Three charges in a plane: a lower bound from the local energy, built term by term

Particles 1, 2 and 3 move in the xy plane with masses 1, 1 and 4 and charges −1, −1 and 2, and their centre of mass is at rest. The distances of 1 and 2 from 3 are a and b, and from each other u. Throughout, ∇² stands for Σ∇ᵢ²/mᵢ and ∇f·∇g for Σ∇ᵢf·∇ᵢg/mᵢ, summed over the moving particles. E is the ground-state energy. In units with ħ = 1, in which the Coulomb energy of unit charges at unit distance is 1,
  H = −∇²/2 + V, with V = −2/a − 2/b + 1/u.
A large variational calculation gives E ≈ −9.48710 (computed), and the continuum starts at −6.4. The task is to prove a lower bound without a basis set.

Use Hylleraas's coordinates s = a + b, t = a − b and u. Let p = ab, and let c = (a² + b² − u²)/(2ab) be the cosine of the angle at 3. So V = 1/u − 2s/p, and the configurations are |t| ≤ u ≤ s. The lowest state is unique and has no nodes, so it is a function of s, t and u that is even in t. With Δ = ∇²,
  |∇s|² = 5/2 + c/2, |∇t|² = 5/2 − c/2, |∇u|² = 2, ∇s·∇t = 0, ∇s·∇u = s(1 − c)/u, ∇t·∇u = t(1 + c)/u, Δs = 5s/(4p), Δt = −5t/(4p), Δu = 2/u.

The local energy of φ = exp(−S) is
  W = Hφ/φ = V + ΔS/2 − |∇S|²/2.
For any state ψ of this form, integration by parts gives ⟨ψ|H − W|ψ⟩ = ∫|∇ψ − ψ∇φ/φ|²/2 ≥ 0, so E ≥ inf W (Barta's inequality). Here S must be finite inside the region. It may have cusps, but no kink across a surface, which would add a delta function to W. W is concave in the coefficients of S, so optimizing them is a convex problem with one constraint for each configuration, and only a few constraints are active. Adding a multiple of f to S changes W at the rate Δf/2 − ∇S·∇f. It can raise the best bound by at most its coefficient times the sum of these rates, weighted by the active constraints' Lagrange multipliers. Limits are for ε → 0⁺. Where W diverges, the constraint is that its leading coefficient is not negative, and the rates are those of that coefficient. The rates use the printed coefficients. Multipliers and optimized values are only computed. The multipliers add up to 1, apart from those where W diverges, and negligible ones are left out. “Proved” means that W ≥ the bound, with its denominators cleared, was verified rigorously for all configurations by Bernstein subdivision. Proved bounds are rounded down, and the gaps and their percentages come from the bounds and E as printed.

Start with S = αs + βu, for which
  W = (β + 1)/u − 5α²/4 − β² − αβs(1 − c)/u + (5α − 16)s/(8p) − α²c/4.
With β = 0 and α = 3.2, E ≥ −15.4 is proved, which leaves a gap of 5.9 to the computed E.
At the optimum, the active constraints are:
  (1) s = 2/ε, t = 1/ε, u = 1/ε (both far away, in line on the same side of 3): W → −3α²/2 − β², multiplier 1
  (2) s = 0.5 + ε, t = 0.5, u = 0.5 (particle 2 at 3, in line on the same side of 3): εW → 5α/4 − 4, multiplier 7.7

Each new term comes from a scan of simple ones, with constants sized from the variational wave function. Every candidate in turn is added, with all the coefficients roughly optimized, and one is picked by how much of the gap it closes, with a penalty for a long Δf. The other candidates shown are sampled afterwards, favouring those that gain, but leaving out any that beat it or nearly tie. Pairs of the candidates shown are tried too, though some may be skipped. A pair is kept only if it looks clearly better than those tried that include the term picked and have no tiny coefficient. The search also tries dropping a term that it added earlier, or changing any constant in it. These tries are reported only when they are adopted.

Round 1. About 110 candidates are tried for a term γf, including these:
  f = t²/(0.2 + u), Δf = (5 − c)/(0.2 + u) − 5t²/(2p(0.2 + u)) − 2t²(3 + 2c)/(u(0.2 + u)²) + 4t²/(0.2 + u)³.
  f = ln(1 + a) + ln(1 + b), Δf = 5/(4a(1 + a)) − 5/(4(1 + a)²) + 5/(4b(1 + b)) − 5/(4(1 + b)²).
  f = t²u/s², Δf = 2t²(1 + 4c)/(s²u) + u(5 − c)/s² + 3t²u(5 + c)/s⁴ − 5t²u/(s²p).
  f = ln(0.1 + a²) + ln(0.1 + b²), Δf = 5/(0.1 + a²) − 5a²/(0.1 + a²)² + 5/(0.1 + b²) − 5b²/(0.1 + b²)².
  f = t²/s, Δf = (5 − c)/s + t²(5 + c)/s³ − 15t²/(4sp).
With all the coefficients optimized again:
  f | rates at (1), (2) | weighted sum | best γ | bound
  t²/(0.2 + u) | 0, −1.8 | −14 | no gain (meaning under about 1% of what is left to gain)
  ln(1 + a) + ln(1 + b) | 0, 1.3 | 10 | 2.4 | −12.1
  t²u/s² | 2.4, −5 | −36 | −0.098 | −14.2
  ln(0.1 + a²) + ln(0.1 + b²) | 0, 0 | 0 | no gain
  t²/s | 2.4, −3.8 | −27 | −0.15 | −12.9
Keep ln(1 + a) + ln(1 + b), so that S = αs + βu + γ(ln(1 + a) + ln(1 + b)).
With γ = 2.4, β = 0.4 and α = 1, E ≥ −12.1 is proved, which leaves a gap of 2.6.
At the optimum, the active constraint is:
  (1) s = 0.649, t = 0.469, u = 0.515 (57° apart as seen from 3): multiplier 1

Round 2. About 100 candidates are tried for a term δf, including these:
  f = ln(1 + u²), Δf = 8/(1 + u²)².
  f = ln(0.1 + a²) + ln(0.1 + b²).
  f = t²/(1 + s + u), Δf = (5 − c)/(1 + s + u) − 5t²/(2p(1 + s + u)) − 2t²(3 + 2c)/(u(1 + s + u)²) − 5st²/(4p(1 + s + u)²) + 4st²(1 − c)/(u(1 + s + u)³) + t²(9 + c)/(1 + s + u)³.
  f = t²/s.
  f = t²/u, Δf = −2t²(1 + 2c)/u³ + (5 − c)/u − 5t²/(2up).
  f = t²/(0.5 + u)², Δf = (5 − c)/(0.5 + u)² − 5t²/(2p(0.5 + u)²) − 4t²(3 + 2c)/(u(0.5 + u)³) + 12t²/(0.5 + u)⁴.
With all the coefficients optimized again:
  f | rate at (1) | best δ | bound
  ln(1 + u²) | 0.90 | 1.0 | −11.44
  ln(0.1 + a²) + ln(0.1 + b²) | 5.0 | 0.058 | −11.87
  t²/(1 + s + u) | −1.6 | −0.46 | −11.57
  t²/s | −2.4 | −0.18 | −11.62
  t²/u | −7.7 | −0.16 | −10.96
  t²/(0.5 + u)² | −4.3 | −0.22 | −11.39
Keep t²/u, so that S = αs + βu + γ(ln(1 + a) + ln(1 + b)) + δt²/u.
With δ = −0.16, γ = 0.7, β = 0.1 and α = 2.26, E ≥ −10.99 is proved, which leaves a gap of 1.5.
At the optimum, the active constraints are:
  (1) s = 0.616, t = 0.361, u = 0.474 (76° apart as seen from 3): multiplier 0.83
  (2) s = 1.4, t = 1.2, u = 1.2 (in line on the same side of 3): multiplier 0.15
  (3) s = 0.04, t = 0.01, u = 0.04 (in line on opposite sides of 3): multiplier 0.02
Constraint (2) lies on u = t, where
  W = (β − δ + 1)/t + 5γ/(4(1 + 0.5s + 0.5t)(s + t)) − 5γ/(8(1 + 0.5s + 0.5t)²) + 5γ/(2(2 + s − t)(s − t)) − 5γ/(2(2 + s − t)²) + (5α − 16)s/(2(s² − t²)) − 5δt/(s² − t²) − 3(α + 0.5γ/(1 + 0.5s + 0.5t) + γ/(2 + s − t))²/2 − (β + δ + 0.5γ/(1 + 0.5s + 0.5t) − γ/(2 + s − t))².

Round 3. About 100 candidates are tried for a term ηf, including these:
  f = u³/s², Δf = 6u(1 + 2c)/s² + 3u³(5 + c)/s⁴ − 5u³/(2s²p).
  f = t²/(2 + u)², Δf = (5 − c)/(2 + u)² − 5t²/(2p(2 + u)²) − 4t²(3 + 2c)/(u(2 + u)³) + 12t²/(2 + u)⁴.
  f = a²/(0.5 + a) + b²/(0.5 + b), Δf = 5/(0.5 + a) − 25a/(4(0.5 + a)²) + 5a²/(2(0.5 + a)³) + 5/(0.5 + b) − 25b/(4(0.5 + b)²) + 5b²/(2(0.5 + b)³).
  f = u²/(0.3 + s), Δf = 8/(0.3 + s) + 4s(c − 1)/(0.3 + s)² − 5su²/(4p(0.3 + s)²) + u²(5 + c)/(0.3 + s)³.
  f = u²/(s + u), Δf = (8s³ − 2s²u − 3su² − 6t²u − 2u³)/((s + u)²(s² − t²)).
  f = ln(0.3 + s), Δf = 5s/(4p(0.3 + s)) − (5 + c)/(2(0.3 + s)²).
  f = t²u/(0.3 + s)², Δf = 2t²(3 + 2c)/(u(0.3 + s)²) + u(5 − c)/(0.3 + s)² − 5t²u/(2p(0.3 + s)²) + 4st²(c − 1)/(u(0.3 + s)³) − 5st²u/(2p(0.3 + s)³) + 3t²u(5 + c)/(0.3 + s)⁴.
With all the coefficients optimized again:
  f | rates at (1), (2), (3) | weighted sum | best η | bound
  u³/s² | 7.6, 12, −64 | 6.8 | 0.051 | −10.78
  t²/(2 + u)² | −0.027, −1.4, 0.64 | −0.22 | −0.42 | −10.91
  a²/(0.5 + a) + b²/(0.5 + b) | 0.26, −1.0, 8.7 | 0.24 | no gain
  u²/(0.3 + s) | 1.4, 4.6, 8.2 | 2.0 | 0.14 | −10.75
  u²/(s + u) | 0.35, 1.7, −0.97 | 0.53 | 1.1 | −10.55
  ln(0.3 + s) | −3.0, −1.4, 170 | 0.7 | no gain
  t²u/(0.3 + s)² | 1.4, 0.72, 0.92 | 1.3 | 0.022 | −10.93
Keep u²/(s + u), so that S = αs + βu + γ(ln(1 + a) + ln(1 + b)) + δt²/u + ηu²/(s + u).
With η = 1.1, δ = −0.13, γ = 1.2, β = −0.7 and α = 2.1, E ≥ −10.61 is proved, which leaves a gap of 1.1.
At the optimum, the active constraints are:
  (1) s = 0.89, t = 0.54, u = 0.62 (51° apart as seen from 3): multiplier 0.51
  (2) s = 0.29, t = 0.17, u = 0.29 (in line on opposite sides of 3): multiplier 0.32
  (3) s = 1.2, t = 0.9, u = 0.9 (in line on the same side of 3): multiplier 0.17
  (4) s = 0.5 + ε, t = 0, u = ε (particles 1 and 2 together): εW → β + 2δ + 1, multiplier 0.23

Round 4. About 100 candidates are tried for a term ζf, including these:
  f = ln(0.1 + a) + ln(0.1 + b), Δf = 5/(4a(0.1 + a)) − 5/(4(0.1 + a)²) + 5/(4b(0.1 + b)) − 5/(4(0.1 + b)²).
  f = u/(1 + s)², Δf = 2/(u(1 + s)²) + 4s(c − 1)/(u(1 + s)³) − 5su/(2p(1 + s)³) + 3u(5 + c)/(1 + s)⁴.
  f = u³/(0.3 + s)², Δf = 18u/(0.3 + s)² + 12su(c − 1)/(0.3 + s)³ − 5su³/(2p(0.3 + s)³) + 3u³(5 + c)/(0.3 + s)⁴.
  f = u²/(1 + s²), Δf = 8/(1 + s²) + 8s²(c − 1)/(1 + s²)² − u²(5 + c)/(1 + s²)² − 5s²u²/(2p(1 + s²)²) + 4s²u²(5 + c)/(1 + s²)³.
  f = u², Δf = 8. It makes ε²W → −4ζ² at s = 1/ε, t = 0, u = 1/ε, so ζ = 0.
  f = u²/(0.3 + s).
  f = u²/(2 + u), Δf = 8/(2 + u) − 10u/(2 + u)² + 4u²/(2 + u)³.
With all the coefficients optimized again:
  f | rates at (1), (2), (3), (4) | weighted sum | best ζ | bound
  ln(0.1 + a) + ln(0.1 + b) | −15, 14, −14, 0 | −5.6 | −0.015 | −10.51
  u/(1 + s)² | 1.0, −4.7, 1.3, 0.44 | −0.67 | −0.083 | −10.53
  u³/(0.3 + s)² | 4.2, −2.3, 7.0, 0 | 2.6 | 0.040 | −10.47
  u²/(1 + s²) | 2.1, −0.54, 3.8, 0 | 1.5 | 0.11 | −10.42
  u²/(0.3 + s) | 3.3, −3.4, 5.4, 0 | 1.5 | 0.098 | −10.43
  u²/(2 + u) | 0.63, 0.038, 1.2, 0 | 0.54 | 0.55 | −10.38
Keep u²/(2 + u), so that S = αs + βu + γ(ln(1 + a) + ln(1 + b)) + δt²/u + ηu²/(s + u) + ζu²/(2 + u).
With ζ = 0.6, η = 0.77, δ = −0.13, γ = 1.4, β = −0.73 and α = 1.82, E ≥ −10.41 is proved, which leaves a gap of 0.92.
At the optimum, the active constraints are:
  (1) s = 0.762, t = 0.532, u = 0.63 (76° apart as seen from 3): multiplier 0.97
  (2) s = 5.67, t = 5.5, u = 5.67 (in line on opposite sides of 3): multiplier 0.02
  (3) s = 0.03, t = 0, u = 0.03 (in line on opposite sides of 3): multiplier 0.01
  (4) s = 0.5 + ε, t = 0, u = ε (particles 1 and 2 together): εW → β + 2δ + 1, multiplier 0.63
Constraint (3) lies on s = u, t = 0, where
  W = (20α + 8β + 24δ + η − 56)/(8u) + 5γ/(2u(1 + 0.5u)) − 5γ/(4(1 + 0.5u)²) + 4ζ/(2 + u) − 5ζu/(2 + u)² + 2ζu²/(2 + u)³ − (α + β + 0.5η + γ/(1 + 0.5u) + 2ζu/(2 + u) − ζu²/(2 + u)²)².

Round 5. About 100 candidates are tried for a term κf, including these:
  f = t²u/(0.3 + s)³, Δf = 2t²(3 + 2c)/(u(0.3 + s)³) + u(5 − c)/(0.3 + s)³ − 5t²u/(2p(0.3 + s)³) + 6st²(c − 1)/(u(0.3 + s)⁴) − 15st²u/(4p(0.3 + s)⁴) + 6t²u(5 + c)/(0.3 + s)⁵.
  f = st²/(0.3 + s² + t²), Δf = s(5 − c)/(0.3 + s² + t²) − 5st²/(4p(0.3 + s² + t²)) + 2st²(c − 20)/(0.3 + s² + t²)² − 5s³t²/(2p(0.3 + s² + t²)²) + 5st⁴/(2p(0.3 + s² + t²)²) + 4s³t²(5 + c)/(0.3 + s² + t²)³ + 4st⁴(5 − c)/(0.3 + s² + t²)³.
  f = ln(2 + s), Δf = 5s/(4p(2 + s)) − (5 + c)/(2(2 + s)²).
  f = s², Δf = 5 + 5s²/(2p) + c. It makes ε²W → −6κ² at s = 1/ε + 1, t = 0.5, u = 1, so κ = 0.
With all the coefficients optimized again:
  f | rates at (1), (2), (3), (4) | weighted sum | best κ | bound
  t²u/(0.3 + s)³ | 1.8, −2.7, 2.5, 0 | 1.7 | 0.037 | −10.33
  st²/(0.3 + s² + t²) | −2.3, −2.7, 0.30, 0 | −2.3 | −0.13 | −10.19
  ln(2 + s) | −0.48, 0.20, 38, 0 | −0.082 | −0.69 | −10.36
Keep st²/(0.3 + s² + t²), so that S = αs + βu + γ(ln(1 + a) + ln(1 + b)) + δt²/u + ηu²/(s + u) + ζu²/(2 + u) + κst²/(0.3 + s² + t²).
With κ = −0.12, ζ = 0.54, η = 0.95, δ = −0.09, γ = 1.4, β = −0.81 and α = 1.86, E ≥ −10.22 is proved, which leaves a gap of 0.73.
At the optimum, the active constraints are:
  (1) s = 0.63, t = 0.26, u = 0.41 (67° apart as seen from 3): multiplier 0.88
  (2) s = 8.25, t = 8.1, u = 8.25 (in line on opposite sides of 3): multiplier 0.1
  (3) s = 0.16, t = 0.13, u = 0.16 (in line on opposite sides of 3): multiplier 0.02
  (4) s = ε + ε², t = ε, u = ε (both at 3, in line on the same side of 3): ε²W → 5α/4 + 5γ/4 − 5δ/2 − 5η/16 − 4, multiplier 0.96
  (5) s = 0.5 + ε, t = 0, u = ε (particles 1 and 2 together): εW → β + 2δ + 1, multiplier 0.48

Round 6. About 60 candidates are tried for a term νf, including these:
  f = t²u/s².
  f = ln(0.05 + s − u), Δf = −2/(u(0.05 + s − u)) + 5s/(4p(0.05 + s − u)) − (9 + c)/(2(0.05 + s − u)²) + 2s(1 − c)/(u(0.05 + s − u)²).
  f = ln(1 + u²).
  f = ln(0.3 + s² + t²), Δf = 200(3 + 4s² + 4t² + 2u²)/(3 + 10s² + 10t²)².
  f = t², Δf = 5 − 5t²/(2p) − c. It makes ε²W → −4ν² at s = 2/ε, t = 1/ε, u = 1/ε, so ν = 0.
  f = u²/(0.2 + u), Δf = 8/(0.2 + u) − 10u/(0.2 + u)² + 4u²/(0.2 + u)³.
  f = ln(0.2 + u), Δf = 2/(u(0.2 + u)) − 2/(0.2 + u)².
With all the coefficients optimized again:
  f | rates at (1), (2), (3), (4), (5) | weighted sum | best ν | bound
  t²u/s² | 4.3, −21, −85, −5, 0 | −4.8 | −0.013 | −10.16
  ln(0.05 + s − u) | −30, 170, 790, 25, −1.8 | 30 | 0.00088 | −10.18
  ln(1 + u²) | 1.3, −1.4, 2.0, 0, 0 | 1.0 | 0.33 | −10.01
  ln(0.3 + s² + t²) | −3.1, −0.37, 22, 0, 0 | −2.3 | −0.017 | −10.17
  u²/(0.2 + u) | 0.41, −5.6, 1.9, 0, 0 | −0.16 | no gain
  ln(0.2 + u) | −2.58, −0.676, −6.79, 0, 5 | −0.074 | no gain
Keep ln(1 + u²), so that S = αs + βu + γ(ln(1 + a) + ln(1 + b)) + δt²/u + ηu²/(s + u) + ζu²/(2 + u) + κst²/(0.3 + s² + t²) + ν ln(1 + u²).
With ν = 0.3, κ = −0.25, ζ = 0.8, η = 0.55, δ = −0.064, γ = 1.63, β = −0.87 and α = 1.59, E ≥ −10.04 is proved, which leaves a gap of 0.55.

In all, S = 1.59s − 0.87u + 1.63(ln(1 + a) + ln(1 + b)) − 0.064t²/u + 0.55u²/(s + u) + 0.8u²/(2 + u) − 0.25st²/(0.3 + s² + t²) + 0.3 ln(1 + u²)
gives E ≥ −10.04. The gap is 9.4% of the first one, and 18% of the binding energy. Optimized, all the terms give −10.01, and leaving out one that was added earlier would give:
  without ln(1 + a) + ln(1 + b): −12.1
  without t²/u: −10.36
  without u²/(s + u): −10.26
  without u²/(2 + u): −10.09
  without st²/(0.3 + s² + t²): −10.38